The order of the levels of a string-breaking potential for charmonium

In the continuum in three dimensions, H = −0.625∇² + V(r), in GeV and GeV⁻¹, for two quarks of mass 1.6, with V(r) = −0.5/r + (1 − e^(−0.2r)). A level's label starts with its number of radial nodes plus one. In what order do the lowest levels come, and how short a proof does each step have?

Bounds are rounded outwards (lower ones down, upper ones up), and each staircase's heights away from the curve that it bounds, sometimes with an extra margin. Gaps between levels come from the printed numbers.

At a fixed energy ε, w = √r times the radial function obeys w″ = Qw in the variable ln r, with Q = (ℓ + ½)² + 1.6r²(V − ε). By Sturm's theorem its zeros count the sector's levels below ε, and raising Q can only remove zeros. So a staircase above Q can prove that one level is below ε, and a staircase below Q that the next is above. The table lists consecutive levels from a validated integration, with the running number of states, not counting spin. It then gives the gap to the next level, between the middles of their intervals and relative to the lower one's binding energy below V(∞) = 1, a separating ε, and the fewest steps found for the two staircases, with at most 60 each and round radii.

level | E between | states | gap | ε | steps
1s | 0.2782 and 0.2783 | 1 | 45% | 0.51 | 5 + 3
1p | 0.6053 and 0.6054 | 4 | 21% | 0.63 | 18 + 13
2s | 0.6873 and 0.6874 | 5 | 30% | 0.75 | 13 + 6
1d | 0.7818 and 0.7819 | 10 | 23% | 0.8 | 15 + 13
2p | 0.8311 and 0.8312 | 13 | 25% | 0.85 | 26 + 30
3s | 0.8730 and 0.8731 | 14 | 19% | 0.89 | 41 + 18
1f | 0.8970 and 0.8971 | 21 | 22% | 0.909 | 14 + 23
2d | 0.92020 and 0.92021 | 26 | 26% | 0.931 | 26 + 33
3p | 0.94131 and 0.94132 | 29 | – | – | –

Two of these pairs of staircases are written out below. On a step of height ±k², let a be k times its length in ln r. Then y = w′/w becomes k(y + k tanh a)/(k + y tanh a) for +k², and k(y − k tan a)/(k + y tan a) for −k². A finite first step starts w at y = k, and the last step adds a zero if it's entered with y < −k. A wall is an infinitely high step, which starts w at zero or ends the count. Each row gives the radius where a step ends, its height (proved in interval arithmetic), a, the new y and the zeros so far. The proof itself uses unrounded a and y.

For 2s < 0.75, Q = 0.05(5 − 16r + 8r² − 32r²e^(−0.2r)), and a staircase above Q must give at least two zeros:
r | height | a | y | zeros
0.28 | 0.26 | – | 0.5099 | 0
0.54 | −0.06 | 0.1609 | 0.3514 | 0
0.76 | −0.48 | 0.2368 | 0.1642 | 0
1 | −0.92 | 0.2632 | −0.09016 | 0
1.25 | −1.45 | 0.2687 | −0.4306 | 0
1.65 | −2.07 | 0.3994 | −1.188 | 0
3.6 | −3.11 | 1.376 | 4.196 | 1
6 | −7.49 | 1.398 | −1.174 | 1
7 | −5.08 | 0.3474 | −2.453 | 1
8.2 | −0.28 | 0.08372 | −4.087 | 1
9.9 | 9.89 | 0.5925 | −7.811 | 1
14 | 48.39 | 2.411 | 9.207 | 2
∞ | wall | – | – | 2

For 1d > 0.75, Q = 6.25 − 0.8r + 0.4r² − 1.6r²e^(−0.2r), and a staircase below Q must give no zeros:
r | height | a | y | zeros
2.15 | 1.56 | – | 1.249 | 0
3.1 | −0.66 | 0.2973 | 0.6799 | 0
7 | −2.49 | 1.285 | −1.903 | 0
8.9 | 0.91 | 0.2291 | −3.064 | 0
19 | 9.44 | 2.330 | −2.309 | 0
∞ | 122.52 | – | k ≈ 11.07 | 0

For 1d < 0.8, Q = 6.25 − 0.8r + 0.32r² − 1.6r²e^(−0.2r), and a staircase above Q must give at least one zero:
r | height | a | y | zeros
1.65 | 6.26 | – | 2.502 | 0
2.25 | 2.67 | 0.5068 | 1.903 | 0
2.75 | 0.91 | 0.1914 | 1.513 | 0
3.2 | −0.51 | 0.1082 | 1.167 | 0
3.6 | −1.67 | 0.1522 | 0.8507 | 0
4.1 | −2.57 | 0.2085 | 0.4599 | 0
4.6 | −3.49 | 0.2150 | 0.04936 | 0
6.2 | −4.15 | 0.6081 | −1.346 | 0
6.9 | −3.19 | 0.1911 | −1.980 | 0
7.6 | −1.55 | 0.1203 | −2.638 | 0
8.4 | 1.07 | 0.1035 | −3.434 | 0
9.4 | 5.44 | 0.2623 | −4.557 | 0
11 | 14.72 | 0.6031 | −6.918 | 0
14 | 38.71 | 1.500 | 196.3 | 1
∞ | wall | – | – | 1

For 2p > 0.8, Q = 2.25 − 0.8r + 0.32r² − 1.6r²e^(−0.2r), and a staircase below Q must give at most one zero:
r | height | a | y | zeros
0.77 | 1.01 | – | 1.005 | 0
1.15 | 0.07 | 0.1061 | 0.7370 | 0
1.5 | −0.9 | 0.2521 | 0.4105 | 0
1.85 | −1.92 | 0.2906 | −0.003564 | 0
2.2 | −2.95 | 0.2976 | −0.5307 | 0
2.6 | −4.1 | 0.3383 | −1.369 | 0
3.2 | −5.68 | 0.4949 | −3.849 | 0
7.1 | −8.59 | 2.336 | −0.3359 | 1
8.1 | −6.8 | 0.3436 | −1.330 | 1
9.1 | −4.01 | 0.2331 | −2.144 | 1
10.5 | −0.01 | 0.01431 | −3.095 | 1
12.5 | 7.52 | 0.4781 | −3.764 | 1
∞ | 21.72 | – | k ≈ 4.660 | 1